Sums of squares for the gap of an anisotropic spin-½ ladder with an exact ground state

On an infinite chain with the rung singlet |s⟩ and the rung triplets |+⟩, |0⟩, |−⟩, Ω has amplitudes ⋯A(s₁)A(s₂)⋯, where
A(s) = [[2,0], [0,2]]
A(+) = [[0,18], [0,0]]
A(0) = [[1,0], [0,−1]]
A(−) = [[0,0], [−1,0]]
In H = Σhᵢ, each h projects 2 adjacent sites on the kernel of their density matrix in Ω. Bound the bulk gap Δ.

All bounds are rounded outwards (lower ones down, upper ones up). The percentage width comes from the printed bounds, as does the factor after “at least”, which is rounded down.

The entries of A(s₁)A(s₂) give the 2-site states that occur in Ω:
(1,1): 4|ss⟩ + 2|s0⟩ − 18|+−⟩ + 2|0s⟩ + |00⟩
(1,2): 36|s+⟩ + 36|+s⟩ − 18|+0⟩ + 18|0+⟩
(2,1): −2|s−⟩ + |0−⟩ − 2|−s⟩ − |−0⟩
(2,2): 4|ss⟩ − 2|s0⟩ − 2|0s⟩ + |00⟩ − 18|−+⟩
They span 4 of 16 dimensions. Products of length 1 span all 2×2 matrices and 2 sites have exactly 4 zero-energy states. So on any longer stretch those differ only by their end indices, and Ω is the infinite chain's only one. The range of h, split into the parts P that it does not mix, is the orthogonal complement, spanned by these orthogonal vectors (squared norms in brackets):
P₁: φ₁ = |++⟩ (1)
P₂: φ₂ = |−−⟩ (1)
P₃: φ₃ = |s0⟩ − |0s⟩ (2); φ₄ = |ss⟩ − 4|00⟩ (17); φ₅ = 9|s0⟩ + 2|+−⟩ + 9|0s⟩ − 2|−+⟩ (170); φ₆ = 72|ss⟩ + 17|+−⟩ + 18|00⟩ + 17|−+⟩ (6086)
P₄: φ₇ = |s+⟩ − |+s⟩ (2); φ₈ = |+0⟩ + |0+⟩ (2); φ₉ = |s+⟩ + |+s⟩ + 2|+0⟩ − 2|0+⟩ (10)
P₅: φ₁₀ = |s−⟩ − |−s⟩ (2); φ₁₁ = |0−⟩ + |−0⟩ (2); φ₁₂ = |s−⟩ + 2|0−⟩ + |−s⟩ − 2|−0⟩ (10)

The transfer map E(X) = ΣA(s)XA(s)ᵀ is [[5,324], [1,5]] on X₁₁,X₂₂ and 3 on X₁₂ (likewise transposed). From (x + 13)(x − 3)²(x − 23) = 0 its top eigenvalue is λ = 23, with left eigenvector L = diag(1, 18) and right R = diag(18, 1). The next in modulus is −13, so the correlation length is 1.75.

Upper bound. Superpose, with phases zˣ = e^(ikx), the states in which site x has B in place of A, where B(s) = 2e₂₂, B(+) = 0, B(0) = −e₂₂, B(−) = −e₂₁ in matrix units eᵢⱼ. A term of H feels only the copies with B under it, and each φ with N ≠ 0 contributes:
φ | N = ⟨φ|BA + zAB⟩ | tr(N†LNR)/‖φ‖²
φ₅ | −36ze₁₁ − 36ze₂₂ | 23328/85
φ₆ | −306ze₁₁ + 306ze₂₂ | 99144/179
φ₇ | −36ze₁₂ | 648
φ₈ | −18ze₁₂ | 162
φ₁₀ | −2ze₂₁ | 648
φ₁₁ | ze₂₁ | 162
The sum 2448.3, over λ²tr(LR) = 19044, is the energy per site: 0.1286 at k = π. Less their component 1/2 along Ω, copies 0,1,2,3 sites apart overlap by 1/4, −13/92, 169/2116, −0.0451, and the Fourier sum of all overlaps is the squared norm per site, 9/10. So Δ ≤ 0.143. The single mode Σₓe^(ikx)(Oₓ − ⟨O⟩)Ω with O = Sᶻ and k = π gives 0.143. Optimizing B on 1, 2, 3, 4 sites (12, 48, 192, 768 parameters, 4 s) gives Δ ≤ 0.14285, 0.14262, 0.14262, 0.14262 at k = π.

A short certificate, checked exactly, is M = {h₁,h₂} + ΣᵢΣ_P aᵢ(P) Pᵢ ≥ 0, where h = ΣP:
P | a₁, a₂ | 1 − Σa
P₁, P₂, P₃ | 0.4, 0.49 | 0.11
P₄, P₅ | 0.45, 0.44 | 0.11
The anticommutators have total weight 1 at distance 1, as in H², and farther terms commute and have products ≥ 0. So the translates of M add up to at most H² − 0.11H, and Δ ≥ 0.11.

Lower bounds. Let εₘ be the least nonzero level of m consecutive terms with open ends. Terms more than 1 apart commute, so their products are ≥ 0, and ‖h‖ ≤ 1. Squaring the block and adding its translates, as Knabe did, then gives Δ ≥ (mεₘ − 1)/(m − 1). Gosset and Mozgunov's weights j(m + 1 − j) on the terms give (25/18)(ε₃ − 3/10) at m = 3. More flexibly, a semidefinite program makes Σᵢⱼhᵢhⱼ/(m − |i − j|) − γΣhᵢ/m + Y⊗1 − 1⊗Y ≥ 0 on the block, where Y acts on the excited states of m − 1 terms, within each class of strings that they connect. Over all translates Y cancels and only distant products are missing, so H² ≥ γH and Δ ≥ γ.
m | largest matrix | εₘ ≥ | Knabe | Gosset–Mozgunov | unknowns in Y | γ | seconds
2 | 20 | 0.5556 | 0.1112 | 0.1112 | 24 | 0.114 | 0.05
3 | 70 | 0.3903 | 0.0854 | 0.125 | 425 | 0.1413 | 0.3
4 | 252 | 0.3047 | 0.0729 | 0.124 | 6312 | 0.14250 | 50

What mattered at m = 3. Each version of that inequality is limited by a worst block state (uncertified), whose products at distance 0, 1, … add up to about the best γ, in units of its energy. With Y = 0 it has 25, 50, 25% of its energy on successive terms, whereas Y forces equal shares.
version | % of its energy in the leading parts of h | products by distance | γ
Y = 0 | P₃: 50, P₄: 24, P₅: 24, P₁: 1, the rest: 1 | 1.0000, −0.9149, 0.0020 | 0.0871
no products beyond distance 1 | P₃: 50, P₄: 24, P₅: 24, P₁: 1, the rest: 1 | 1.000, −0.868 | 0.131
full | P₃: 48, P₄: 26, P₅: 26, the rest: <1 | 1.000, −0.859, 0.001 | 0.1413
The best trial state puts <1, <1, 34, 33, 33% of its energy in P₁, P₂, P₃, P₄, P₅.

So 0.14250 ≤ Δ ≤ 0.14262, a width of 0.084% of the upper bound. The level ε₄ exceeds Δ by a factor of at least 2.1. A ring of 7 sites has gap 0.227 (uncertified), but these bounds are for the infinite chain.